Raising a lower bound a few operators at a time: 4 electrons in 6 orbitals of TiH⁺

TiH⁺. It lies along z. Bond lengths in Å: Ti–H 1.73. We keep 4 electrons in 6 delocalized ROHF/def2-TZVP orbitals of the triplet, named by their main parts, and freeze the other 18. Filled in the mean field: 1 = σ(Ti–H). Half filled: 2 = dx²−y²(Ti), 3 = dyz(Ti). Empty: 4 = sd(Ti) + σ*(Ti–H), 5 = dxy(Ti), 6 = sd(Ti) − σ*(Ti–H).

Let a_p and b_p remove an up and a down electron from orbital p, and E_pq = a_p†a_q + b_p†b_q. Then H = Σ h_pq E_pq + ½ Σ (pq|rs) (E_pq E_rs − δ_qr E_ps) is defined by these rounded integrals, with h_pq = h_qp and (pq|rs) = (qp|rs) = (rs|pq). Any others are set to zero. That can drop small repulsion integrals, apart from their mean field, which we add to h. With that and the rounding, this H is only a model of the active space. Energies are in millihartree.
h11 = −1767, h22 = −1897, h33 = −1925, h44 = −1412, h55 = −1873, h66 = −1689, h12 = 51, h14 = 127, h16 = 78, h24 = 35, h26 = −12, h46 = −259
(11|11) = 513, (11|22) = 324, (11|33) = 341, (11|44) = 280, (11|55) = 318, (11|66) = 376, (22|22) = 665, (22|33) = 610, (22|44) = 366, (22|55) = 618, (22|66) = 519, (33|33) = 672, (33|44) = 372, (33|55) = 602, (33|66) = 547, (44|44) = 290, (44|55) = 365, (44|66) = 344, (55|55) = 632, (55|66) = 508, (66|66) = 518
(12|12) = 5, (13|13) = 8, (14|14) = 29, (15|15) = 3, (16|16) = 72, (23|23) = 29, (24|24) = 14, (25|25) = 15, (26|26) = 21, (34|34) = 9, (35|35) = 25, (36|36) = 13, (45|45) = 15, (46|46) = 51, (56|56) = 18
(11|12) = −2, (11|14) = −82, (11|16) = 78, (11|24) = −5, (11|26) = 10, (22|12) = −25, (22|14) = −18, (22|16) = −79, (22|24) = −22, (22|26) = 8, (22|46) = 113, (33|12) = −25, (33|14) = −26, (33|16) = −83, (33|24) = −28, (33|26) = 4, (33|46) = 123, (44|12) = −8, (44|14) = −13, (44|16) = −21, (44|24) = −11, (44|46) = 44, (55|12) = −21, (55|14) = −17, (55|16) = −76, (55|24) = −26, (55|46) = 112, (66|12) = −19, (66|14) = −46, (66|16) = −40, (66|24) = −18, (66|26) = 11, (66|46) = 86
(12|16) = 9, (12|24) = 2, (12|26) = −6, (12|46) = −8, (13|23) = −6, (13|34) = 2, (13|36) = −5, (14|16) = −29, (14|26) = −4, (14|46) = 5, (15|56) = −5, (16|24) = 2, (16|26) = −2, (16|46) = −43, (23|34) = −3, (23|36) = 4, (24|26) = 9, (24|46) = −8, (25|45) = 3, (25|56) = 4, (34|36) = 3, (45|56) = 9

E₀ is the lowest energy of this finite-basis H for N↑ = 3 up and N↓ = 1 down electrons. Write u_p = a_p†a_p and d_p = b_p†b_p for the occupations. ⟨H⟩ is linear in the moments, the expectation values of normal-ordered products, which make up the reduced density matrices (RDMs). As H is real, we can take the state to be real, so that a product and its adjoint have the same moment. Minimizing ⟨H⟩ over all values of the moments that meet a chosen set of necessary conditions is a semidefinite program, and gives a lower bound (the variational 2-RDM method, or bootstrap).

The N-representability conditions that we impose are:
- Sum rules: ⟨(N↑ − 3)X⟩ = ⟨(N↓ − 1)X⟩ = 0, where X is 1, a_p†a_q or b_p†b_q.
- Box bounds: a product of occupations has a moment between 0 and 1, and any other moment is within ±0.5.
- ⟨A†A⟩ ≥ 0 for each single operator A that is a product of one or two creators or annihilators.
- The square O†O has ⟨O†O⟩ ≥ 0 for every real combination O of the operators in a chosen basis, so that their moment matrix ⟨A†B⟩ is positive semidefinite. It has a block for each way of changing N↑ and N↓: a†a (with b†b and 1), a†b, b†a, aa, ba, bb, a†a†, a†b†, b†b†, a, b, a† and b†. Complete blocks give the P (pair), Q (hole pair) and G (particle–hole) conditions.

This H is small enough to diagonalize, so we do that first. To make a trial state, we take the main kets of the exact lowest state, and optimize and round their amplitudes. This trial state, which we don't normalize, gives an upper bound. In its kets, pq creates the singlet pair a_p†b_q† + a_q†b_p†, pp creates a_p†b_p†, and a lone p creates a_p†.
ψ = 200|11 2 3⟩ − 17|66 2 3⟩ − 9|12 3 6⟩ − 9|44 2 3⟩ + 9|46 2 3⟩ + 6|12 3 4⟩ − 4|23 1 6⟩ − 3|11 3 4⟩ − 3|14 3 6⟩ + 3|23 1 4⟩ − 2|22 3 6⟩
Its energy is U ≈ −4955.739, and its correlation energy, counted from its first ket, is 10.7. The orbitals hold 1.97, 1.00, 1.00, 0.01, 0.00 and 0.02 electrons. By the gap we mean U minus the lower bound, and by a gain or loss a rise or fall of the lower bound. We also solve with complete blocks beforehand, and use that bound and E₀ to judge our progress and decide when to stop.

We start with the operators that come nearest to annihilating ψ, those whose ⟨A†A⟩ in ψ is under 0.7 times its average over all states with this number and spin:
Block a†a: all but the constant, u1, u2, u3, a4†a1, a4†a2, a4†a3, a5†a1, a5†a2, a5†a3, a6†a1, a6†a2, a6†a3, d1, b2†b1, b3†b1, b4†b1, b5†b1 and b6†b1
Block a†b: all but a4†b1, a5†b1 and a6†b1
Block b†a: all but b2†a1, b2†a2, b2†a3, b3†a1, b3†a2, b3†a3, b4†a1, b4†a2, b4†a3, b5†a1, b5†a2, b5†a3, b6†a1, b6†a2 and b6†a3
Block aa: all but a2a1, a3a1 and a3a2
Block ba: all but b1a1, b1a2 and b1a3
Block a†a†: all but a4†a5†, a4†a6† and a5†a6†
Block a†b†: all but a4†b2†, a4†b3†, a4†b4†, a4†b5†, a4†b6†, a5†b2†, a5†b3†, a5†b4†, a5†b5†, a5†b6†, a6†b2†, a6†b3†, a6†b4†, a6†b5† and a6†b6†
Block b†b†: b1†b2†, b1†b3†, b1†b4†, b1†b5†, b1†b6†
Block a: a4, a5, a6
Block b: all but b1
Block a†: a1†, a2†, a3†
Block b†: b1†
The bound is then −5162.0.

At each step we look for single operators or small groups that would rule out the current minimizer, and shortlist them, mainly by cheap estimates that use ψ. We try each candidate by solving again, and keep the one that raises the bound most per operator. Those that we show or work through are picked afterwards: the winner, and a sample that favours large gains and violations. Choices are made before rounding, and ties or very near ties are broken arbitrarily. Gains, losses and computed bounds follow from the rounded gaps, so a very small gain or loss shows as zero. Moments, matrix entries, weights and other diagnostics are each rounded from unrounded values, so they can disagree in the last digits, or show as zero when small. Numbers are computed in floating point unless they are called proved. Proved bounds are rounded outwards, and the windows between them come from the printed numbers, as do percentages. By the minimizer we mean the optimal moments, taken near their analytic centre if they aren't unique.

The dual solution is a certificate: it writes ⟨H⟩ as the bound plus nonnegative terms, such as weighted squares. A term's slack is its value in ψ, so the slacks add up to the gap and show where the bound, or ψ, falls short. In a tight certificate, an operator's square can therefore have a large weight only if the operator nearly annihilates ψ. A certificate's split into squares isn't unique, so squares that we quote in different places can come from different splits.

Step 1. The gap is 206.3. We try 30 candidates, and show 11.
Terms with most slack, taking at most one from each block: 144(0.5 + ⟨a1†b1†b6a6⟩) has 60; 58(0.5 + ⟨a1†b1†b4a4⟩) has 26.
(a) The minimizer has ⟨u1b1†b2⟩ = 0.5 (0.00 in ψ; coefficient −4 in ⟨H⟩, counting every term with this moment), ⟨u1b1†b4⟩ = −0.5 (0.00 in ψ; coefficient −164 in ⟨H⟩), ⟨u1d1⟩ = 1, ⟨u1d2⟩ = 0, ⟨u1d4⟩ = 0 and ⟨u1b2†b4⟩ = 0. For O = b2a1 − b4a1 − 0.7 b1a1,
⟨O†O⟩ = ⟨u1d2⟩ + ⟨u1d4⟩ + 0.49⟨u1d1⟩ − 2⟨u1b2†b4⟩ − 1.4⟨u1b1†b2⟩ + 1.4⟨u1b1†b4⟩ = 0.00 + 0.00 + 0.49 + 0.00 − 0.70 − 0.70 = −0.91, against 0.48 in ψ.
Adding b1a1 would constrain ⟨a1†b1†b6a6⟩, ⟨a1†b1†b4a4⟩, ⟨a1†b1†b6a4⟩, ⟨a1†b1†b4a6⟩ and 4 more, whose box-bound terms have slack 60 + 26 + 26 + 26 + 16 = 154. It gains 165.0.
(b) The minimizer has ⟨a1†b1†b2a6⟩ = −0.5 (−0.01 in ψ; coefficient 18 in ⟨H⟩), ⟨d1a1†a6⟩ = −0.5 (−0.04 in ψ; coefficient 156 in ⟨H⟩), ⟨d1⟩ = 1, ⟨d2⟩ = 0, ⟨u6d1⟩ = 0 and ⟨b1†b2⟩ = 0.5. For O = a1†b1 + a1†b2 − 0.7 a6†b1,
⟨O†O⟩ = [⟨d1⟩ − ⟨u1d1⟩] + [⟨d2⟩ − ⟨u1d2⟩] + 0.49[⟨d1⟩ − ⟨u6d1⟩] + 2[⟨b1†b2⟩ − ⟨u1b1†b2⟩] + 1.4⟨d1a1†a6⟩ + 1.4⟨a1†b1†b2a6⟩ = 0.00 + 0.00 + 0.49 + 0.00 − 0.70 − 0.70 = −0.91, against 0.41 in ψ.
Adding a6†b1 would constrain ⟨a1†b1†b6a6⟩, ⟨a1†b1†b4a6⟩, ⟨a1†b1†b2a6⟩, ⟨a2†b1†b2a6⟩ and 5 more, whose box-bound terms have slack 60 + 26 + 9 + 6 + 15 = 116. It gains 119.5.
(c) The minimizer has ⟨d1a1†a4⟩ = 0.5 (0.03 in ψ; coefficient −164 in ⟨H⟩), ⟨u4⟩ = 0 and ⟨u1u4⟩ = 0. For O = a1†a4 − 0.4 d1,
⟨O†O⟩ = [⟨u4⟩ − ⟨u1u4⟩] + 0.16⟨d1⟩ − 0.8⟨d1a1†a4⟩ = 0.00 + 0.16 − 0.40 = −0.24, against 0.14 in ψ.
Adding d1 would constrain ⟨d1a1†a6⟩, ⟨d1a1†a4⟩ and ⟨d1a2†a6⟩, whose box-bound terms have slack 4 + 1 + 0 = 5. It gains 16.3.
Gains from other candidates: u1 → 16.2; a4†a2 → 13.1; a6†a1 → 102.4; b6†b1 → 67.6; b6†a1 → 67.4; a4†b6†, a6†b2† and a6†b6† → 112.8; a6†b6† → 69.0; b4† and b6† → 6.3.
We keep b1a1, which takes a pair from σ(Ti–H). The new certificate has b1a1 in the square of b6a6 + 0.4 b4a4 − 0.4 b6a4 + 0.31 b1a1 + …, with weight 235, and its cross terms with b1a1 supply all of the coefficient 144 of ⟨a1†b1†b6a6⟩ in ⟨H⟩.

Step 2. The gap is 41.3. We try 30 candidates, and show 9.
(a) The minimizer has ⟨a3†b1†b3a4⟩ = −0.5 (−0.01 in ψ; coefficient 4 in ⟨H⟩), ⟨u3⟩ = 0.80, ⟨u4⟩ = 0.18, ⟨u3d3⟩ = 0.00 and ⟨u4d1⟩ = 0.12. For O = b1†a4 − 0.5 b3†a3,
⟨O†O⟩ = [⟨u4⟩ − ⟨u4d1⟩] + 0.25[⟨u3⟩ − ⟨u3d3⟩] + ⟨a3†b1†b3a4⟩ = 0.06 + 0.20 − 0.50 = −0.24, against 0.24 in ψ.
Adding b3†a3 would constrain ⟨a3†b1†b3a6⟩ and ⟨a3†b1†b3a4⟩, whose box-bound terms have slack 4.8 + 1.9 = 6.7. It gains 5.0.
(b) The minimizer has ⟨a2†b1†b6a4⟩ = −0.5 (0.00 in ψ; coefficient 4 in ⟨H⟩) and ⟨a2†b1†b6a6⟩ = 0.5 (0.00 in ψ; coefficient −4 in ⟨H⟩). For A = b1†a4, B = b1†a6 and C = b6†a2,
⟨A†A⟩ = ⟨u4⟩ − ⟨u4d1⟩ = 0.06
⟨A†B⟩ = ⟨a4†a6⟩ − ⟨d1a4†a6⟩ = −0.01, ⟨B†B⟩ = ⟨u6⟩ − ⟨u6d1⟩ = 0.06
⟨A†C⟩ = −⟨a2†b1†b6a4⟩ = 0.5, ⟨B†C⟩ = −⟨a2†b1†b6a6⟩ = −0.5, ⟨C†C⟩ = ⟨u2⟩ − ⟨u2d6⟩ = 0.87
So O = A − B − 0.8C has ⟨O†O⟩ = −0.90, against 0.66 in ψ.
Adding b6†a2 would constrain ⟨a2†b1†b6a4⟩ and ⟨a2†b1†b6a6⟩, whose box-bound terms have slack 2.0 + 2.0 = 4.0. It gains 3.4.
(c) The minimizer has ⟨a2†b1†b4a6⟩ = 0.5 (0.01 in ψ; coefficient −8 in ⟨H⟩), ⟨a3†b1†b3a6⟩ = 0.5 (0.02 in ψ; coefficient −10 in ⟨H⟩), ⟨d1⟩ = 0.92, ⟨d3⟩ = 0.00, ⟨d4⟩ = 0.01, ⟨u2d4⟩ = 0.00, ⟨u6d1⟩ = 0.04 and ⟨a2†b3†b4a3⟩ = 0.00. For O = a2†b4 + a3†b3 + 0.8 a6†b1,
⟨O†O⟩ = [⟨d4⟩ − ⟨u2d4⟩] + [⟨d3⟩ − ⟨u3d3⟩] + 0.64[⟨d1⟩ − ⟨u6d1⟩] − 2⟨a2†b3†b4a3⟩ − 1.6⟨a2†b1†b4a6⟩ − 1.6⟨a3†b1†b3a6⟩ = 0.01 + 0.00 + 0.56 + 0.00 − 0.80 − 0.80 = −1.03, against 0.58 in ψ.
Adding a6†b1 would constrain ⟨a2†b1†b2a6⟩, ⟨a3†b1†b3a6⟩, ⟨a2†b1†b4a6⟩ and ⟨a2†b1†b6a6⟩, whose box-bound terms have slack 5.7 + 4.8 + 3.9 + 2.0 = 16.4. It gains 22.0.
Gains from other candidates: a6†a2 → 15.0; b4†b1 → 2.8; b6†b1 → 5.8; b1a2 → 15.7; a4†a6† → 5.9; a4†b3† → 1.6.
We keep a6†b1, which moves an electron from σ(Ti–H) to sd(Ti) − σ*(Ti–H) and flips its spin. To see why a1†b6 and a6†b1 go together, note that a1†b6|66 2 3⟩ = −a6†b1|11 2 3⟩. These kets have amplitudes −17 and 200 in ψ, so they cancel in a1†b6 − 0.085 a6†b1. Its square averages to 0.0020 in ψ, against 0.0091 for a1†b6 alone. The new certificate has a6†b1 in the square of a1†b6 + 0.61 a6†b6 − 0.46 a4†b6 − 0.18 a6†b1 + …, with weight 170, and its cross terms with a6†b1 supply 61 of the coefficient 144 of ⟨a1†b1†b6a6⟩ in ⟨H⟩.

Step 3. The gap is 19.32. We try 30 candidates, and show 10.
Terms with most slack: 12(0.5 − ⟨a1†a2†a6a4⟩) has 5.8; the square of a6†b6 − 0.8 a4†b6 + 0.68 a1†b6 − 0.52 a6†b4 + … with weight 46 has 2.1.
(a) The minimizer has ⟨a1†a2†a6a4⟩ = 0.5 (0.01 in ψ; coefficient −12 in ⟨H⟩), ⟨u1u2⟩ = 0.86 and ⟨u4u6⟩ = 0.01. For O = a6a4 − 0.5 a2a1,
⟨O†O⟩ = ⟨u4u6⟩ + 0.25⟨u1u2⟩ − ⟨a1†a2†a6a4⟩ = 0.01 + 0.22 − 0.50 = −0.27, against 0.23 in ψ.
Adding a2a1 would constrain ⟨a1†a2†a6a4⟩, whose box-bound term has slack 5.8. It gains 4.75.
(b) The minimizer has ⟨a2†b1†b6a4⟩ = −0.5 (0.00 in ψ; coefficient 4 in ⟨H⟩), ⟨a3†b1†b3a4⟩ = −0.5 (−0.01 in ψ; coefficient 4 in ⟨H⟩), ⟨d1⟩ = 0.94, ⟨d3⟩ = 0.01, ⟨d6⟩ = 0.03, ⟨u2d6⟩ = 0.02, ⟨u3d3⟩ = 0.00, ⟨u4d1⟩ = 0.08 and ⟨a2†b3†b6a3⟩ = 0.00. For O = a2†b6 + a3†b3 − 0.8 a4†b1,
⟨O†O⟩ = [⟨d6⟩ − ⟨u2d6⟩] + [⟨d3⟩ − ⟨u3d3⟩] + 0.64[⟨d1⟩ − ⟨u4d1⟩] − 2⟨a2†b3†b6a3⟩ + 1.6⟨a2†b1†b6a4⟩ + 1.6⟨a3†b1†b3a4⟩ = 0.01 + 0.01 + 0.55 + 0.00 − 0.80 − 0.80 = −1.03, against 0.61 in ψ.
Adding a4†b1 would constrain ⟨a2†b1†b6a4⟩, ⟨a2†b1†b2a4⟩ and ⟨a3†b1†b3a4⟩, whose box-bound terms have slack 2.0 + 1.9 + 1.9 = 5.8. It gains 9.48.
(c) The minimizer has ⟨a2†b1†b2a4⟩ = −0.5 (−0.01 in ψ; coefficient 4 in ⟨H⟩), ⟨u2⟩ = 0.90, ⟨u6⟩ = 0.07, ⟨d2⟩ = 0.01, ⟨u1u6⟩ = 0.03, ⟨u2u4⟩ = 0.08, ⟨d1d2⟩ = 0 and ⟨a1†b2†b1a6⟩ = 0.00. For O = b1†b2 + 0.9 a1†a6 + 0.8 a4†a2,
⟨O†O⟩ = [⟨d2⟩ − ⟨d1d2⟩] + 0.81[⟨u6⟩ − ⟨u1u6⟩] + 0.64[⟨u2⟩ − ⟨u2u4⟩] + 1.8⟨a1†b2†b1a6⟩ + 1.6⟨a2†b1†b2a4⟩ − 1.44⟨a1†a2†a6a4⟩ = 0.01 + 0.03 + 0.52 + 0.00 − 0.80 − 0.72 = −0.96, against 0.60 in ψ.
Adding a4†a2 would constrain ⟨a1†a2†a6a4⟩, ⟨a2†b1†b6a4⟩ and ⟨a2†b1†b2a4⟩, whose box-bound terms have slack 5.8 + 2.0 + 1.9 = 9.7. It gains 8.98.
Gains from other candidates: a4†a1 → 4.54; b2†b1 → 1.35; b2†a2 → 1.42; b2†a2 and b6†a2 → 3.04; b3†a3 and b6†a2 → 3.07; b1a2 → 3.84; a4†a6† → 5.96.
We keep a4†b1, which moves an electron from σ(Ti–H) to sd(Ti) + σ*(Ti–H) and flips its spin.

Step 4. The gap is 9.84. We try 30 candidates.
Terms with most slack: 12(0.5 − ⟨a1†a2†a6a4⟩) has 5.8.
As a check, we then solve for each operator not yet in block a†a, with these gains: the constant → 0.13; u1 → 0.27; u2 → 0.24; u3 → 0.04; a4†a1 → 4.27; a4†a2 → 4.15; a4†a3 → 0.00; a5†a1 → 0.00; a5†a2 → 0.00; a5†a3 → 0.00; a6†a1 → 5.21; a6†a2 → 4.78; a6†a3 → 0.03; d1 → 0.13; b2†b1 → 0.04; b3†b1 → 0.02; b4†b1 → 0.09; b5†b1 → 0.00; b6†b1 → 0.17.
And for each not yet in block a†b: a5†b1 → 0.01.
And for each not yet in block aa: a2a1 → 4.75; a3a1 → 0.29; a3a2 → 0.03.
And for each not yet in block ba: b1a2 → 0.33; b1a3 → 0.08.
And for each not yet in block a†a†: a4†a5† → 0.02; a4†a6† → 4.69; a5†a6† → 0.01.
The best of these is also the best of our candidates. We keep a6†a1, which moves an electron from σ(Ti–H) to sd(Ti) − σ*(Ti–H).

If a square averages to −v at the minimizer, forcing it up to zero should raise the bound by about kv²/2, where k is its stiffness. A new operator often gains more than that, since it allows other squares too. One extra solve gives the stiffness of every square: 1/k = gᵀ(∇²Φ)⁻¹g, where g is the gradient of that average with respect to the independent moments, and Φ = −μ Σ log det is the interior-point solver's barrier, summed over the blocks and scalar inequalities, at the central path's point with μ = gap/200. These estimates can be a poor guide, so we leave them out at steps where box bounds account for much of the gap.

Step 5. The gap is 4.63. We try 30 candidates, and show 7.
Slack in each block or other part of the certificate, leaving out any that rounds to zero: a†a 1.78, a†b 0.95, aa 0.41, ba 0.53, a†a† 0.96.
Terms with most slack: the square of d5 + 0.96 d3 + 0.94 d2 − 0.88 b1†b6 + … with weight 68 has 1.4; the square of a1†a4† − 0.2 a1†a6† + 0.19 a1†a2† − 0.08 a2†a4† + … with weight 112 has 0.9; the square of a1†b6 − 0.69 a1†b4 − 0.59 a3†b3 − 0.51 a2†b2 + … with weight 41 has 0.7.
add | lowest eigenvector of the enlarged matrix | eigenvalue −v | eigenvector's square in ψ | k | kv²/2 | gain
u1, u2, a4†a2 | 0.4 u5 + 0.4 u2 − 0.4 u1 − 0.4 u4 + … | −0.055 | 0.054 | 70 | 0.11 | 1.36
a6†a2 | 0.5 a1†a4 + 0.4 b1†b4 + 0.3 a6†a4 − 0.3 a6†a2 + … | −0.036 | 0.056 | 150 | 0.10 | 0.59
b4†a2 | 0.6 b1†a6 + 0.5 b1†a4 − 0.4 b4†a4 + 0.2 b4†a2 + … | −0.0065 | 0.027 | 210 | <0.01 | 0.01
a2a1 | 0.7 a6a4 + 0.5 a4a1 − 0.5 a6a1 − 0.3 a2a1 + … | −0.044 | 0.054 | 100 | 0.10 | 0.37
b1a3 | 0.7 b3a6 + 0.5 b6a3 + 0.2 b3a2 − 0.09 b1a3 + … | −0.0051 | 0.0060 | 5200 | 0.07 | 0.21
a4†a5† | a2†a5† + 0.2 a4†a5† + … | −0.040 | 0.037 | 59 | 0.05 | 0.14
a4†a6† | 0.7 a1†a2† + 0.5 a1†a6† − 0.3 a1†a4† − 0.2 a4†a6† + … | −0.029 | 0.044 | 260 | 0.11 | 0.39
We keep a6†a2, which moves an electron from dx²−y²(Ti) to sd(Ti) − σ*(Ti–H).

Step 6. The gap is 4.04. We try 31 candidates, and show 9.
add | eigenvector | −v | in ψ | k | kv²/2 | gain
u1, u2, a4†a2 | 0.5 u5 + 0.4 u2 − 0.4 u1 − 0.3 u6 + … | −0.034 | 0.022 | 460 | 0.27 | 1.22
u1, u3 | 0.5 u3 − 0.4 u1 − 0.3 b1†b6 − 0.3 u4 + … | −0.022 | 0.0028 | 770 | 0.19 | 1.08
a4†a2 | 0.5 a1†a6 + 0.4 b1†b6 − 0.4 a1†a2 + 0.2 a4†a2 + … | −0.017 | 0.035 | 440 | 0.06 | 0.25
b6†b1 | 0.5 a1†a6 + 0.4 a2†a4 + 0.3 b1†b6 + 0.09 b6†b1 + … | −0.0051 | 0.012 | 2800 | 0.04 | 0.37
a3a1 | 0.9 a6a3 + 0.3 a4a3 − 0.08 a3a1 | −0.0054 | 0.0079 | 4800 | 0.07 | 0.12
a3a2 | 0.8 a6a3 + 0.6 a4a3 + 0.1 a3a2 | −0.016 | 0.021 | 430 | 0.06 | 0.19
b1a2 | 0.5 b4a4 + 0.4 b2a6 + 0.4 b4a6 − 0.2 b1a2 + … | −0.011 | 0.016 | 320 | 0.02 | 0.16
b1a3 | 0.8 b3a6 + 0.4 b6a3 − 0.2 b3a1 − 0.09 b1a3 + … | −0.0045 | 0.0047 | 5100 | 0.05 | 0.16
a4†a5† | a2†a5† + 0.1 a4†a5† + … | −0.020 | 0.019 | 380 | 0.08 | 0.18
We keep u1 and u3. Note that u1|11 2 3⟩ = u3|11 2 3⟩. So this ket of ψ is annihilated by u1 − u3. Its square averages to 0.017 in ψ, against 1.0 for u1 alone. The new certificate has u3 in the square of d3 + 0.71 d5 + 0.61 d2 + 0.41 u3 − 0.41 u1 + …, with weight 62.

Step 7. The gap is 2.955. We try 28 candidates, and show 9.
Terms with most slack: the square of b1†b6 − 0.95 d5 − 0.88 d3 − 0.85 d2 + … with weight 51 has 0.7; the square of a1†a4† + 0.32 a1†a2† − 0.16 a1†a6† − 0.09 a2†a4† + … with weight 75 has 0.7; the square of a1†b6 − 0.34 a1†b4 − 0.26 a3†b3 − 0.22 a2†b2 + … with weight 205 has 0.24.
add | eigenvector | −v | in ψ | k | kv²/2 | gain
1 | 0.4 u6 + 0.4 u1 + 0.3 u4 − 0.5 + … | −0.0071 | 0.0023 | 5000 | 0.13 | 0.930
u2 | 0.5 u2 + 0.5 u5 − 0.4 u1 − 0.3 u6 + … | −0.020 | 0.0046 | 960 | 0.19 | 0.930
d1 | 0.4 d1 − 0.4 a4†a6 − 0.3 u6 + 0.3 d2 + … | −0.0042 | 0.0025 | 3000 | 0.026 | 0.930
b6†b1 | 0.6 a2†a4 + 0.5 a1†a6 − 0.3 a1†a4 + 0.1 b6†b1 + … | −0.0076 | 0.013 | 1800 | 0.052 | 0.313
a3a1 | 0.9 a6a3 + 0.3 a4a3 − 0.05 a3a1 | −0.0012 | 0.0063 | 1700 | 0.001 | 0.002
a3a2 | 0.8 a6a3 + 0.6 a4a3 + 0.1 a3a2 | −0.0079 | 0.012 | 1000 | 0.031 | 0.051
b1a3 | 0.9 b3a6 − 0.3 b3a4 − 0.2 b3a1 − 0.06 b1a3 + … | −0.0021 | 0.0011 | 12000 | 0.026 | 0.076
b4b3, b6b3 | 0.7 b4b3 + 0.7 b6b3 | −0.00079 | 0 | 6700 | 0.002 | 0.012
a4†a5† | a2†a5† + 0.1 a4†a5† + 0.03 a1†a5† | −0.011 | 0.010 | 1200 | 0.073 | 0.160
We keep the constant.

Step 8. The gap is 2.025. We try 23 candidates, and show 6.
Slack by part: a†a 1.35, a†b 0.32, aa 0.06, ba 0.29, a†a† 0.01.
add | eigenvector | −v | in ψ | k | kv²/2 | gain
a4†a2 | 0.6 b1†b6 + 0.5 a1†a6 − 0.3 u3 + 0.1 a4†a2 + … | −0.0073 | 0.012 | 2900 | 0.077 | 0.226
a4†a2, b6†b1 | 0.7 a1†a6 + 0.4 b1†b6 + 0.2 a2†a4 − 0.2 u3 + … | −0.013 | 0.013 | 2100 | 0.18 | 0.653
b6†b1 | 0.6 a1†a6 − 0.4 a1†a4 + 0.4 a2†a4 + 0.1 b6†b1 + … | −0.0057 | 0.0087 | 4700 | 0.076 | 0.452
b1a3 | 0.8 b3a6 − 0.3 b3a4 + 0.3 b2a3 − 0.03 b1a3 + … | −0.00048 | 0.000078 | 83000 | 0.010 | 0.024
b2b1, b4b1, b6b1 | 0.6 b6b1 − 0.6 b4b1 − 0.5 b2b1 | −0.0010 | 0 | 16000 | 0.008 | 0.052
a4†a5† | a2†a5† + 0.09 a1†a5† + 0.07 a4†a5† | −0.0036 | 0.0044 | 2000 | 0.013 | 0.017
We keep b6†b1, which moves an electron from σ(Ti–H) to sd(Ti) − σ*(Ti–H).

Step 9. The gap is 1.573. We try 22 candidates, and show 9.
Terms with most slack: the square of u1 − 0.78 d3 + 0.69 a1†a6 − 0.84 + … with weight 95 has 0.59.
add | eigenvector | −v | in ψ | k | kv²/2 | gain
a4†a1 | 0.6 a2†a6 − 0.5 b1†b4 + 0.4 b1†b6 − 0.09 a4†a1 + … | −0.0037 | 0.0029 | 2200 | 0.015 | 0.187
a4†a2 | 0.8 a1†a6 − 0.3 b1†b4 + 0.3 b1†b2 + 0.08 a4†a2 + … | −0.0046 | 0.0064 | 4300 | 0.045 | 0.201
b2†b1 | 0.5 b1†b6 − 0.5 a2†a6 + 0.4 a2†a4 + 0.03 b2†b1 + … | −0.00050 | 0.0033 | 17000 | 0.002 | 0.029
b4†b1 | 0.6 a1†a6 − 0.6 a1†a4 + 0.2 u4 − 0.06 b4†b1 + … | −0.0029 | 0.0033 | 9400 | 0.040 | 0.329
a3a2 | 0.8 a4a3 + 0.6 a6a3 + 0.05 a3a2 | −0.00070 | 0.0021 | 2800 | 0.001 | 0.001
b1a3 | 0.9 b3a6 − 0.3 b3a4 + 0.2 b2a3 − 0.03 b1a3 + … | −0.00063 | 0.000044 | 52000 | 0.010 | 0.024
b2b1, b4b1 | 0.7 b2b1 + 0.7 b4b1 | −0.00067 | 0 | 23000 | 0.005 | 0.024
b3b2, b4b3 | 0.7 b3b2 + 0.7 b4b3 | −0.00034 | 0 | 13000 | 0.001 | 0.008
a4†a6† | 0.8 a1†a2† + 0.4 a1†a6† + 0.3 a2†a4† − 0.07 a4†a6† + … | −0.0012 | 0.0052 | 2700 | 0.002 | 0.007
We keep b4†b1, which moves an electron from σ(Ti–H) to sd(Ti) + σ*(Ti–H).

Step 10. The gap is 1.244. We try 18 candidates, and show 6.
Slack by part: a†a 0.83, a†b 0.16, aa 0.07, ba 0.18.
add | eigenvector | −v | in ψ | k | kv²/2 | gain
a4†a1 | 0.5 b1†b4 − 0.5 a2†a6 − 0.4 b1†b6 + 0.08 a4†a1 + … | −0.0034 | 0.0021 | 3600 | 0.021 | 0.231
a4†a2 | 0.8 a1†a6 + 0.3 b1†b2 − 0.2 u3 + 0.07 a4†a2 + … | −0.0042 | 0.0043 | 6500 | 0.057 | 0.225
a5†b1 | a1†b5 + 0.08 a6†b5 − 0.009 a5†b1 + … | −0.000085 | 0.000089 | 420000 | 0.002 | 0.011
b1a3 | 0.9 b3a6 − 0.4 b3a4 − 0.2 b3a1 − 0.03 b1a3 + … | −0.00070 | 0.000075 | 57000 | 0.014 | 0.028
b2b1, b4b1 | 0.7 b2b1 + 0.7 b4b1 | −0.00056 | 0 | 28000 | 0.004 | 0.014
b4b2, b6b2 | 0.7 b4b2 − 0.7 b6b2 | −0.00025 | 0 | 33000 | 0.001 | 0.006
We keep a4†a1, which moves an electron from σ(Ti–H) to sd(Ti) + σ*(Ti–H).

Step 11. The gap is 1.013. We try 18 candidates, and show 6.
Terms with most slack: the square of u1 + 0.96 a1†a6 − 0.83 d3 − 0.72 + … with weight 99 has 0.36.
add | eigenvector | −v | in ψ | k | kv²/2 | gain
a4†a2 | 0.8 a1†a6 + 0.3 b1†b2 − 0.2 u3 + 0.06 a4†a2 + … | −0.0027 | 0.0030 | 9700 | 0.035 | 0.150
a6†a3 | 0.7 b1†b3 − 0.5 a2†a3 − 0.4 b6†b3 − 0.04 a6†a3 + … | −0.00049 | 0.00045 | 4900 | 0.001 | 0.002
a3a1, a3a2 | 0.8 a6a3 + 0.6 a4a3 + 0.04 a3a2 − 0.022 a3a1 | −0.00084 | 0.0029 | 6700 | 0.002 | 0.002
b1a2 | 0.7 b2a6 + 0.5 b4a6 + 0.3 b6a6 − 0.06 b1a2 + … | −0.0024 | 0.00074 | 1900 | 0.005 | 0.089
b1a3 | 0.9 b3a6 − 0.3 b3a4 + 0.1 b2a3 − 0.03 b1a3 + … | −0.00078 | 0.000068 | 54000 | 0.016 | 0.027
b4b3, b6b3 | 0.7 b4b3 + 0.7 b6b3 | −0.00041 | 0 | 39000 | 0.003 | 0.012
We keep a4†a2, which moves an electron from dx²−y²(Ti) to sd(Ti) + σ*(Ti–H).

With 12 operators added, the bound is −4956.602 and the gap is 0.863. We stop here, because little is left to gain in this way.

To judge what completing one block would gain, we can add up kv²/2 over the negative eigenvectors that it would have at the last minimizer:
block | lowest eigenvalue | Σ kv²/2 | gain
a†a | −0.0012 | 0.003 | 0.037
a†b | −0.000078 | 0.001 | 0.009
b†a | −0.0028 | 0.048 | 0.101
aa | −0.000020 | <0.001 | 0.000
ba | −0.0030 | 0.041 | 0.190
bb | −0.00056 | 0.009 | 0.049
a†a† | −0.000034 | <0.001 | 0.000
a†b† | 0 | 0 | 0.000
b†b† | 0.0060 | 0 | 0.000
Completing every block, which gives all of P, Q and G, would leave a gap of 0.596. Adding the T1 and T2 conditions as well, ⟨O†O + OO†⟩ ≥ 0 for every cubic O, would leave 0.121.

To see which of the first 10 choices still matter, we take each out of the final basis in turn:
operators | gain when added | loss if removed now
b1a1 | 165.0 | 3.49
a6†b1 | 22.0 | 6.05
a4†b1 | 9.48 | 2.45
a6†a1 | 5.21 | 0.142
a6†a2 | 0.59 | 0.163
u1, u3 | 1.08 | 2.36
1 | 0.930 | 1.441
b6†b1 | 0.452 | 0.656
b4†b1 | 0.329 | 0.361
a4†a1 | 0.231 | 0.156

A cheaper search takes the candidate with the highest score per operator at each step, without trying the others. Let −v be the lowest eigenvalue that the candidate's block would have at the minimizer, and s the average in ψ of that eigenvector's square. From the same start, each score picks up to 12 operators, and stops sooner if it finds no candidate that fits. These are its picks, and the gap after each:
By the violation v: a6†b1 → 86.8; a4†b1 → 25.53; a5†a1 → 21.68; a2a1 → 16.23; b1a1 → 5.09; a4†a6† → 4.67; a4†a5† → 4.36; b1a2 → 4.02; a6†a1 → 3.48; u2 and u3 → 2.924; u1 → 1.958.
By the relative violation v/(v + s): b1a1 → 41.3; a6†b1 → 19.32; a4†b1 → 9.84; b3†b1 → 9.82; a6†a1 → 4.60; a6†a3 → 4.54; a4†a5† → 4.44; b1a2 → 4.11; b1a3 → 3.96; b2b1 and b4b1 → 3.96; b6b1 → 3.76.
By their product v²/(v + s): a6†b1 → 86.8; a4†b1 → 25.53; b1a1 → 9.84; a2a1 → 5.09; u2 and u3 → 4.33; u1 → 2.735; a6†a1 → 2.181; a4†a2 → 1.967; b1a2 → 1.693; b4†b1 and b6†b1 → 0.889.
The search above left 0.863 after 12 operators.

The sum-of-squares certificate for the conditions that we chose, rounded to rational numbers and verified in exact arithmetic, proves E₀ ≥ −4956.603. These are some of its main squares:
weight | operator | slack
340 | a1†b6 + 0.24 a6†b6 − 0.18 a1†b1 − 0.12 a3†b3 + … | 0.04
237 | a1†b4 + 0.18 a6†b6 + 0.14 a1†b1 − 0.1 a4†b4 + … | 0.01
193 | u1 + 0.68 a1†a6 − 0.66 d2 − 1.07 + … | 0.18
128 | b6a6 + 0.66 b4a4 − 0.36 b4a6 − 0.3 b6a4 + … | 0.005
75 | b1†b6 + 0.41 b1†b4 − 0.28 u6 − 0.25 a1†a6 + … | 0.10
30 | a1†a6 − 0.75 u3 − 0.62 d3 + 0.8 + … | 0.16
Since a1†b6 takes an electron from the nearly empty sd(Ti) − σ*(Ti–H), it nearly annihilates ψ, and its square averages to only 0.0091 there.
Since a1†b4 takes an electron from the nearly empty sd(Ti) + σ*(Ti–H), it nearly annihilates ψ, and its square averages to only 0.0040 there.
Note that u1|11 2 3⟩ = |11 2 3⟩. So this ket of ψ is annihilated by u1 − 1. Its square averages to 0.016 in ψ, against 1.0 for u1 alone.

With the trial state, we have proved −4956.603 ≤ E₀ ≤ −4955.739, a window of 0.864, or 8.1% of ψ's correlation energy. Our earlier diagonalization gave E₀ ≈ −4955.860, so the lower bound is off by 0.743 and the upper by 0.121.